The saturation field of a spin-(½, 2, ½) Heisenberg strip with three sites, two triangles and three squares per cell

Each cell n ∈ ℤ has spins aₙ, bₙ and cₙ of lengths ½, 2 and ½ (ħ = 1), and

H = H₀ − h Sᶻ_total, with H₀ = Σₙ [aₙ·bₙ + aₙ·cₙ + aₙ·aₙ₊₁ + bₙ·cₙ + bₙ·bₙ₊₁ + bₙ·cₙ₊₁ + cₙ·aₙ₊₂].

Bracket h_sat, the least h at which the polarized state is a ground state.

Upper bounds are rounded up.

The polarized state has ⟨H₀⟩ = 3 × 1 + 3 × 1/4 + 4 = 7.75 per cell. A magnon (one spin lowered by a step) of momentum k costs an eigenvalue of h + T, where the Hermitian matrix T has

T_aa = −4 + cos k, T_bb = −5.5 + 4 cos k, T_cc = −5, T_ab = 1, T_ac = 0.5 (1 + e^(−2ik)), T_bc = 1 + e^(ik).

With u = cos k, det(h + T) = h³ + 5uh² − 14.5h² + 3u²h − 48.5uh + 66.5h − 14.5u² + 111.5u − 97. This is h(h − 6)(h − 3.5) at k = 0 and h³ − 19.5h² + 118h − 223 at k = π. Over all k, the largest root in h occurs at k = π. Below it a magnon lowers the energy, so h_sat ≥ h₁ ≈ 9.72173.

For each spin let ν = s − Sᶻ and β = S⁺/√(2s). Then, summing the quadratic form over sites, H = const + β†(h + T)β + V, with

V = Σₙ [ν(aₙ)ν(bₙ) + ν(aₙ)ν(cₙ) + ν(aₙ)ν(aₙ₊₁) + ν(bₙ)ν(cₙ) + ν(bₙ)ν(bₙ₊₁) + ν(bₙ)ν(cₙ₊₁) + ν(cₙ)ν(aₙ₊₂) + (h − 5.5) ν(bₙ)(ν(bₙ) − 1)/4].

Every part is nonnegative at h₁, so h_sat = h₁ exactly.

For comparison, H is the sum of the translates of

K = a₂·b₂ + a₂·c₂ + a₂·a₃ + (1/2) (b₁·c₁ + b₂·c₂) + b₁·b₂ + b₁·c₂ + c₁·a₃ − h[(1/2) (aᶻ₂ + aᶻ₃ + bᶻ₁ + bᶻ₂ + cᶻ₁ + cᶻ₂)],

whose polarized state lies below all its states with 1, 2, 3 and 4 magnons beyond h ≈ 10.378, 9.391, 8.413 and 7.452 respectively (no larger number needs more than the highest of these), so h_sat ≤ 10.378. Adding to K the best terms that cancel between translates gives 9.72174.

With coupling g on cₙ·aₙ₊₂, the cluster c₁…a₄ confirms each h₁ as h_sat to 0.00001:

g | h₁ | reached at
−1 | (27 + √137)/4 ≈ 9.6762 | k = π
0.25 | 9.7001 | k = π
0.5 | 9.7065 | k = π
1.5 | 9.7413 | k = π
2 | 9.7674 | k = π
3 | 9.8549 | k = π